Choosing N-representability conditions beyond P, Q and G: 7 electrons in 6 orbitals of H₃C···Cl···OOH with Cl 1.88 Å from C and 2.88 Å from O6

The reacting complex H₃C···Cl···OOH, with Cl 1.88 Å from C and 2.88 Å from O6, in a straight line. Its heavy atoms lie in the xy plane. Bond lengths in Å: C–H5 1.08. We keep 7 electrons in 6 atom-centred combinations of ROHF/6-31G orbitals of the doublet, and freeze the other 36. They are 1 = sp(C→H5), 2 = s(H5), 3 = sp(Cl→C), 4 = sp(C→Cl), 5 = p(Cl), 6 = pz(O6).

H = Σ h_pq E_pq + ½ Σ (pq|rs)(E_pq E_rs − δ_qr E_ps), where E_pq = a_p†a_q + b_p†b_q, and a and b annihilate up and down electrons. Our bounds are for this finite model, defined by these rounded integrals, with h_pq = h_qp, (pq|rs) = (qp|rs) = (rs|pq) and all others zero. All energies are in millihartree.
h11 = −2467, h22 = −1957, h33 = −2651, h44 = −2537, h55 = −2402, h66 = −1476, h12 = −420, h13 = −33, h14 = −170, h15 = 24, h16 = −2, h23 = −20, h24 = −40, h25 = −3, h34 = −289, h35 = 11, h45 = 5
(11|11) = 792, (11|22) = 493, (11|33) = 304, (11|44) = 623, (11|55) = 251, (11|66) = 108, (22|22) = 825, (22|33) = 225, (22|44) = 369, (22|55) = 200, (22|66) = 99, (33|33) = 623, (33|44) = 378, (33|55) = 500, (33|66) = 175, (44|44) = 704, (44|55) = 294, (44|66) = 118, (55|55) = 526, (55|66) = 175, (66|66) = 782
(12|12) = 14, (13|13) = 2, (14|14) = 65, (15|15) = 1, (24|24) = 6, (34|34) = 11, (35|35) = 41, (45|45) = 2
(11|12) = 4, (11|13) = 9, (11|14) = 20, (11|15) = 7, (11|24) = 5, (11|34) = −8, (11|35) = −3, (11|45) = −2, (22|12) = 27, (22|13) = 8, (22|14) = 12, (22|15) = 3, (22|23) = −2, (22|24) = −20, (22|25) = 1, (22|34) = −1, (22|35) = −5, (22|45) = −3, (33|12) = −4, (33|13) = −6, (33|14) = 24, (33|15) = −2, (33|23) = −3, (33|24) = 11, (33|25) = −1, (33|34) = 16, (44|12) = −16, (44|13) = 5, (44|14) = 28, (44|15) = 1, (44|24) = 16, (44|34) = 10, (55|12) = −2, (55|13) = −6, (55|14) = 16, (55|15) = −1, (55|23) = −2, (55|24) = 8, (55|25) = −1, (55|34) = 3, (55|35) = −1, (66|13) = −3, (66|14) = 4, (66|23) = −1, (66|24) = 2, (66|34) = −6
(12|13) = 1, (12|14) = 4, (12|24) = −3, (12|34) = 1, (12|35) = −1, (12|45) = −1, (13|14) = −4, (13|35) = −2, (13|45) = −1, (14|15) = −1, (14|23) = 1, (14|24) = −2, (14|25) = −1, (14|34) = 6, (14|35) = −4, (14|45) = −1, (15|34) = −1, (15|35) = −1, (24|34) = 1, (35|45) = 2

How cheaply can we bound the energy E of the lowest doublet to within 0.07? The variational 2-RDM (two-electron reduced density matrix) lower bound, or bootstrap, is a semidefinite program. Its unknowns are the one- and two-body moments (expectation values), and it minimizes ⟨H⟩ under conditions that the true state meets. The moments that it finds, the minimizer, need not be those of any state. They can be taken real, and averaged over spin rotations. For an open shell, averaging over rotations makes the program smaller but the bound weaker. We start with the sum rules ⟨N⟩ = 7, ⟨E_pq N⟩ = 7⟨E_pq⟩ and ⟨S²⟩ = ¾, and with ⟨O†O⟩ ≥ 0 for every O that removes two electrons (the P condition), adds two (Q) or moves one (G). At each step we try further conditions, going on to larger ones, up to a limit, if none gains much. We shortlist them by their results, and from that list keep the cheapest that meets the target, or else the cheapest that gains at least two thirds as much as the best.

For orbital 1, say, α1 = a1†a1, β1 = b1†b1, α1′ = 1 − α1, n1 = E11, q1 = n1 − 1, S1 is its spin, and s1 projects on single occupation. A configuration lists the number of electrons in each orbital. The upper bound comes from a trial state, here the lowest doublet eigenvector, at −10869.349. Its main configurations, with their weights rounded down, are 111121 34.6%, 201121 16.2%, 112021 15.6%, 202021 8.7%, 021121 8.7%, 110221 7.2%. Numbers are computed in floating point unless they are called proved. Proved bounds are rounded outwards. Unproved energies and gains can be off by 1 in their last digit, as we round them so that they add up. Working uses the printed numbers, an expectation value given without working uses the unrounded moments, and a 0 may be a small number rounded.

Step 1. P, Q and G give −10870.541, which leaves a gap of 1.192. We show a few of the moments, rounded, in units of 10⁻⁴. We mostly pick ones that differ a lot from the trial state's, or that a test below depends on.
moment | meaning | trial state | minimizer
q4q6 | excess electrons in sp(C→Cl) times excess electrons in pz(O6) | 0 | 3
S1·S6 | spin correlation of sp(C→H5) and pz(O6) | 0 | −54
S2·S6 | spin correlation of s(H5) and pz(O6) | 0 | 92
S3·S6 | spin correlation of sp(Cl→C) and pz(O6) | 0 | −74
E35² | a pair from p(Cl) to sp(Cl→C) | −100 | −126
E41² | a pair from sp(C→H5) to sp(C→Cl) | −91 | −126
E43q6 | an electron from sp(Cl→C) to sp(C→Cl), times excess electrons in pz(O6) | 0 | −10
Against the trial state, the minimizer changes the terms of H that move no electrons by −2.35. Among the others, it saves most on moving a pair from sp(C→H5) to sp(C→Cl) (−0.23), then a pair from p(Cl) to sp(Cl→C) (−0.11), then an electron from p(Cl) to sp(C→H5) (−0.08).

Erdahl's T1 condition is ⟨O†O + OO†⟩ ≥ 0 for any sum O of products of three annihilators. The three-body terms cancel. T2 is like T1, but for products of a creator followed by two annihilators. The negative eigenvalues of the whole T1 matrix, over spin orbitals, add up to −414 in those units, with most weight on products of the orbitals 126 (22%), 346 (18%), 124 (8%) and 123 (7%). Those of T2 add up to −1889, led by 6†12 (5%), 6†34 (4%), 3†12 (4%) and 4†12 (4%).

To find the numbered tests, we scan thousands of simple inequalities at the minimizer, and pick a few that it breaks, favouring short ones with a large estimated gain.

(1) This tests the amplitude for moving an electron from sp(Cl→C) to sp(C→Cl) with the T2 operators u = b3†a6b6 and v = b4†a6b6, writing (u,v) for ⟨u†v + vu†⟩.
(u,u) = ⟨β3′α6β6 + β3α6′β6′⟩ = ⟨½ − ½ s6 − ½ q3q6⟩ = 5000 − ½(9999) − ½(0) = 0.5
(v,v) = ⟨β4′α6β6 + β4α6′β6′⟩ = ⟨½ − ½ s6 − ½ q4q6⟩ = 5000 − ½(9999) − ½(3) = −1, which is already impossible
(u,v) = ⟨b4†b3 − b4†b3α6 − b4†b3β6⟩ = ⟨−½ E43q6⟩ = −½(−10) = 5
For O = u − v, (O,O) = 0.5 + (−1) − 2(5) = −10.5, which is impossible. The trial state gives 0.1.

Braces limit O to some orbitals. Three sets in braces give the orbitals for each of O's three factors. Doublet or quartet limits O to that spin. We can ask that a few orbitals have a positive reduced density matrix, with only the electron numbers and spins that the other orbitals can complete. Its higher moments are new unknowns, shared with any other condition on those orbitals. A triangle inequality says that the probabilities of an occupation pattern on three spin orbitals and of its opposite have a nonnegative sum.
A condition's cost is its number of Lagrange multipliers: one for an equation or inequality, and r(r + 1)/2 for each spin block with r rows, which makes 2034 for P, Q and G. Its least eigenvalue is that of its matrix at the current minimizer, in the moments' units, with a row for each distinct product of operators. Its gain is the rise in the bound when we add it and solve again. A density matrix has a row for each allowed state. Higher moments are chosen to make the least eigenvalue as large as possible, even where kept conditions share them.
To search for good orbitals for a type of condition, we estimate the gains of many choices, solve with up to three of the most promising, and list the best. Other candidates may just take the orbitals of a numbered test. In all we solve with 13 conditions, and list 7.
condition | cost | least eigenvalue | gain
(1) alone | 1 | – | 0.013
T2 on {3,4}†{6}{6} | 3 | −5.2 | 0.017
quartet T2 on {1,2,3,4}†{1,4}{2,4} | 78 | −8.6 | 0.362
density matrix of {1,3,4} | 104 | −1.0 | 0.490
density matrices of {1,2,3} and {1,2,4} | 208 | −0.95 | 0.506
T1 on {1,2,3,4} | 220 | −17 | 0.659
all triangle inequalities | 440 | −9.1 | 0.018
We keep the density matrix of {1,3,4}, and the gap falls to 0.702.

Step 2.
moment | meaning | trial state | minimizer
q4q6 | excess electrons in sp(C→Cl) times excess electrons in pz(O6) | 0 | 2
S3·S6 | spin correlation of sp(Cl→C) and pz(O6) | 0 | 116
S4·S6 | spin correlation of sp(C→Cl) and pz(O6) | 0 | −61
E41² | a pair from sp(C→H5) to sp(C→Cl) | −91 | −146
E42q6 | an electron from s(H5) to sp(C→Cl), times excess electrons in pz(O6) | 0 | 8

The negative eigenvalues of T1 add up to −461, led by 126 (27%), 346 (18%), 226 (7%) and 116 (7%). Those of T2 add up to −1659, led by 6†12 (8%), 2†26 (6%), 6†34 (5%) and 1†16 (5%).

(2) This tests the amplitude for moving an electron from s(H5) to sp(C→Cl) with the T2 operators u = E26a6 and v = E46a6.
(u,u) = ⟨½ − ½ s6 − ½ q2q6⟩ = 5000 − ½(9998) − ½(0) = 1
(v,v) = ⟨½ − ½ s6 − ½ q4q6⟩ = 5000 − ½(9998) − ½(2) = 0
(u,v) = ⟨−½ E42q6⟩ = −½(8) = −4
For O = u + v, (O,O) = 1 + 0 + 2(−4) = −7, which is impossible. The trial state gives 0.1.

We solve with 11 conditions, and list 7.
condition | cost | least eigenvalue | gain
T2 on {2,4}†{6}{6} | 3 | −3.7 | 0.016
(2) for every choice of orbitals | 60 | – | 0.017
quartet T2 on {1,2,3,4}†{1,4}{2,4} | 78 | −4.6 | 0.166
density matrix of {1,2,4} | 104 | −0.42 | 0.246
doublet T1 on {2,4}{1,2,3}{1,3,4} | 171 | −11 | 0.280
density matrices of {1,2,3} and {1,2,4} | 208 | −0.53 | 0.265
T1 on {1,2,3,4} | 220 | −12 | 0.298
We keep the density matrix of {1,2,4}, and the gap falls to 0.456.

Step 3.
moment | meaning | trial state | minimizer
q4q6 | excess electrons in sp(C→Cl) times excess electrons in pz(O6) | 0 | 1
S1·S6 | spin correlation of sp(C→H5) and pz(O6) | 0 | −35
S4·S6 | spin correlation of sp(C→Cl) and pz(O6) | 0 | 36
E41² | a pair from sp(C→H5) to sp(C→Cl) | −91 | −118
E42q6 | an electron from s(H5) to sp(C→Cl), times excess electrons in pz(O6) | 0 | 15

The negative eigenvalues of T1 add up to −327, led by 346 (24%), 126 (16%), 124 (7%) and 123 (6%). Those of T2 add up to −1131, led by 6†34 (7%), 4†46 (5%), 6†12 (5%) and 3†36 (4%).

(3) This tests the amplitude for moving an electron from s(H5) to sp(C→Cl) with the T2 operators u = E26a6, v = E46a6 and w = E16a6.
(u,u) = ⟨½ − ½ s6 − ½ q2q6⟩ = 5000 − ½(9996) − ½(1) = 1.5
(v,v) = ⟨½ − ½ s6 − ½ q4q6⟩ = 5000 − ½(9996) − ½(1) = 1.5
(w,w) = ⟨½ − ½ s6 − ½ q1q6⟩ = 5000 − ½(9996) − ½(−1) = 2.5
(u,v) = ⟨−½ E42q6⟩ = −½(15) = −7.5
(u,w) = ⟨−½ E21q6⟩ = −½(−4) = 2
(v,w) = ⟨−½ E41q6⟩ = −½(4) = −2
For O = 9u + 9v + w, (O,O) = 81(1.5) + 81(1.5) + 2.5 + 162(−7.5) + 18(2) + 18(−2) = −969.5, which is impossible. The trial state gives 5.3.

We solve with 11 conditions, and list 6.
condition | cost | least eigenvalue | gain
T2 on {1,2,4}†{6}{6} | 6 | −5.6 | 0.027
(3) with any coefficients | 6 | −5.6 | 0.027
density matrix of {2,4,6} | 104 | −0.36 | 0.026
T1 on {1,2,3,4} | 220 | −10 | 0.161
doublet T1 on {2,4}{2,3,4}{1,2,4,5} | 253 | −7.5 | 0.216
all triangle inequalities | 440 | −6.8 | 0.000
We keep T1 on {1,2,3,4}, and the gap falls to 0.295.

Step 4.
moment | meaning | trial state | minimizer
q3q6 | excess electrons in sp(Cl→C) times excess electrons in pz(O6) | 0 | 2
S1·S6 | spin correlation of sp(C→H5) and pz(O6) | 0 | −29
S4·S6 | spin correlation of sp(C→Cl) and pz(O6) | 0 | 44
E35² | a pair from p(Cl) to sp(Cl→C) | −100 | −129
E43q6 | an electron from sp(Cl→C) to sp(C→Cl), times excess electrons in pz(O6) | 0 | 9
Against the trial state, the minimizer changes the terms of H that move no electrons by −0.341. Among the others, it saves most on moving a pair from p(Cl) to sp(Cl→C) (−0.119), then an electron from p(Cl) to sp(C→H5) (−0.096), then a pair from sp(C→H5) to sp(C→Cl) (−0.036).

The negative eigenvalues of T1 add up to −288, led by 126 (26%), 346 (25%), 123 (6%) and 124 (5%). Those of T2 add up to −1008, led by 6†34 (8%), 6†12 (7%), 1†16 (5%) and 4†46 (4%).

(4) This tests the amplitude for moving an electron from sp(Cl→C) to sp(C→Cl) with the T2 operators u = E36a6 and v = E46a6.
(u,u) = ⟨½ − ½ s6 − ½ q3q6⟩ = 5000 − ½(9997) − ½(2) = 0.5
(v,v) = ⟨½ − ½ s6 − ½ q4q6⟩ = 5000 − ½(9997) − ½(−1) = 2
(u,v) = ⟨−½ E43q6⟩ = −½(9) = −4.5
For O = u + v, (O,O) = 0.5 + 2 + 2(−4.5) = −6.5, which is impossible. The trial state gives 0.

We solve with 10 conditions, and list 5.
condition | cost | least eigenvalue | gain
(4) alone | 1 | – | 0.014
density matrix of {1,5} | 15 | 0.17 | 0.000
density matrix of {3,4,6} | 104 | −4.2 | 0.017
quartet T2 on {1,2,3,4}†{2,4}{1,4,5} | 210 | −3.5 | 0.133
T1 on {1,2}{1,2,4}{1,3,5} | 259 | −3.8 | 0.158
We keep quartet T2 on {1,2,3,4}†{2,4}{1,4,5}, and the gap falls to 0.162.

Step 5. The unit is now 10⁻⁵.
moment | meaning | trial state | minimizer
q3q6 | excess electrons in sp(Cl→C) times excess electrons in pz(O6) | 0 | 17
S1·S6 | spin correlation of sp(C→H5) and pz(O6) | −1 | −893
S4·S6 | spin correlation of sp(C→Cl) and pz(O6) | 0 | 795
E35² | a pair from p(Cl) to sp(Cl→C) | −1000 | −1244
E43q6 | an electron from sp(Cl→C) to sp(C→Cl), times excess electrons in pz(O6) | 0 | 21

The negative eigenvalues of T1 add up to −3964, led by 346 (41%), 126 (40%), 123 (2%) and 124 (2%). Those of T2 add up to −13158, led by 6†34 (13%), 6†12 (12%), 4†46 (7%) and 3†36 (7%).

(5) This tests the amplitude for moving an electron from sp(Cl→C) to sp(C→Cl) with the T2 operators u = E36a6, v = E46a6 and w = E16a6.
(u,u) = ⟨½ − ½ s6 − ½ q3q6⟩ = 50000 − ½(99977) − ½(17) = 3
(v,v) = ⟨½ − ½ s6 − ½ q4q6⟩ = 50000 − ½(99977) − ½(16) = 3.5
(w,w) = ⟨½ − ½ s6 − ½ q1q6⟩ = 50000 − ½(99977) − ½(−3) = 13
(u,v) = ⟨−½ E43q6⟩ = −½(21) = −10.5
(u,w) = ⟨−½ E31q6⟩ = −½(18) = −9
(v,w) = ⟨−½ E41q6⟩ = −½(−12) = 6
For O = 3u + 3v + w, (O,O) = 9(3) + 9(3.5) + 13 + 18(−10.5) + 6(−9) + 6(6) = −135.5, which is impossible. The trial state gives 2.7.

(6) An odd number of electrons in sp(Cl→C), sp(C→Cl) and pz(O6) leaves a net spin. With Y = q3 + q4 − q6 and T = S3 + S4 − S6, Y + 2Tz is odd, so its square is at least 1, and averaging over rotations gives 3Y² + 4T² ≥ 3.
⟨Y²⟩ = ⟨3 − s3 − s4 − s6 + 2 q3q4 − 2 q3q6 − 2 q4q6⟩ = 300000 − 59808 − 59752 − 99977 + 2(−40064) − 2(17) − 2(16) = 269
⟨T²⟩ = ⟨¾ s3 + ¾ s4 + ¾ s6 + 2 S3·S4 − 2 S3·S6 − 2 S4·S6⟩ = ¾(59808) + ¾(59752) + ¾(99977) + 2(−44748) − 2(471) − 2(795) ≈ 72625
⟨3Y² + 4T² − 3⟩ = 3(269) + 4(72625) − 300000 = −8693, which is impossible. The trial state gives 1523.

We solve with 27 conditions, and list 12. From a long list like this one we also drop some at random, but never the best of all.
condition | cost | least eigenvalue | gain
T2 on {1,3,4}†{6}{6} | 6 | −7.4 | 0.003
(5) with any coefficients | 6 | −7.4 | 0.003
T1 on {6}{1,6}{3,5,6} | 31 | −6.6 | 0.007
T2 on {1,3,4,5}†{6}{2,6} | 88 | −8.7 | 0.005
density matrix of {3,4,6} | 104 | −78 | 0.003
density matrix of {1,2,5} | 104 | −1.4 | 0.017
quartet T2 on {1,3,4}†{1,2,3}{2,3,4} | 171 | −5.8 | 0.005
T1 on {1,2}{1,2,4}{1,3,5} | 259 | −20 | 0.036
density matrices of {1,2,5}, {1,2,6} and {3,4,6} | 312 | −78 | 0.023
all triangle inequalities | 440 | −362 | 0.000
T1 on {1,2,3,4,5} | 875 | −26 | 0.081
T1 on {1,2,6}{2,3,6}{1,2,4,5} | 1126 | −821 | 0.035
We keep T1 on {1,2,3,4,5}, and the gap falls to 0.081.

Step 6.
moment | meaning | trial state | minimizer
q1q6 | excess electrons in sp(C→H5) times excess electrons in pz(O6) | 0 | 2
S2·S6 | spin correlation of s(H5) and pz(O6) | 1 | −661
S3·S6 | spin correlation of sp(Cl→C) and pz(O6) | 0 | 739
E15 | an electron from p(Cl) to sp(C→H5) | −4045 | −4111
E21q6 | an electron from sp(C→H5) to s(H5), times excess electrons in pz(O6) | 0 | 22

The negative eigenvalues of T1 add up to −4511, led by 126 (40%), 346 (38%), 226 (5%) and 116 (5%). Those of T2 add up to −13792, led by 6†12 (13%), 6†34 (12%), 2†26 (8%) and 3†36 (7%).

(7) This tests the amplitude for moving an electron from sp(C→H5) to s(H5) with the T2 operators u = E16a6 and v = E26a6.
(u,u) = ⟨½ − ½ s6 − ½ q1q6⟩ = 50000 − ½(99993) − ½(2) = 2.5
(v,v) = ⟨½ − ½ s6 − ½ q2q6⟩ = 50000 − ½(99993) − ½(−7) = 7
(u,v) = ⟨−½ E21q6⟩ = −½(22) = −11
For O = u + v, (O,O) = 2.5 + 7 + 2(−11) = −12.5, which is impossible. The trial state gives 0.7.

We solve with 8 conditions, and list 6.
condition | cost | least eigenvalue | gain
T2 on {1,2}†{6}{6} | 3 | −6.6 | 0.002
T1 on {6}{1,6}{2,6} | 11 | −337 | 0.005
doublet T1 on {6}{1,3,6}{2,4,6} | 78 | −853 | 0.006
density matrices of {1,2,6}, {1,5,6} and {3,4,6} | 312 | −82 | 0.006
T2 on {1,2,6} | 423 | −643 | 0.006
density matrix of {1,2,3,4} | 846 | −0.26 | 0.063
We keep the density matrix of {1,2,3,4}, and the gap falls to 0.018.

T2′ extends T2 by letting each of its two squares add its own single annihilators, on any of the same orbitals, to O.
These six additions cost 2359, and meet the target. Leaving out each addition in turn would lose 0.000, 0.000, 0.000, 0.000, 0.053 and 0.063. So T1 on {1,2,3,4}, the costliest that the target can spare, could now be dropped, which would save 220 and leave a gap of 0.018. For comparison, P, Q and G would leave 0.094 with all of T1 at a cost of 2695, or 0.001 with all of T2′ at a cost of 30201.

For the member of the multiplet with Sz = S, which S₊ annihilates, instead of the average over rotations, P, Q and G alone would cost 5772 and leave an energy gap of 1.103.

For the conditions that we kept, the Lagrange multipliers write H as a constant plus terms with nonnegative expectation values (a sum-of-squares certificate, too long to print). Rounding them and the trial state, checking in exact arithmetic and rounding the result outwards proves −10869.367 ≤ E ≤ −10869.348.
Evaluating the certificate in the trial state shows where the remaining gap is, rounded so as to add up: 0.001 in P, 0.002 in Q, 0.007 in G, 0.001 in quartet T2 on {1,2,3,4}†{2,4}{1,4,5}, 0.006 in T1 on {1,2,3,4,5} and 0.001 in the density matrix of {1,2,3,4}. The other conditions have under 0.001 each.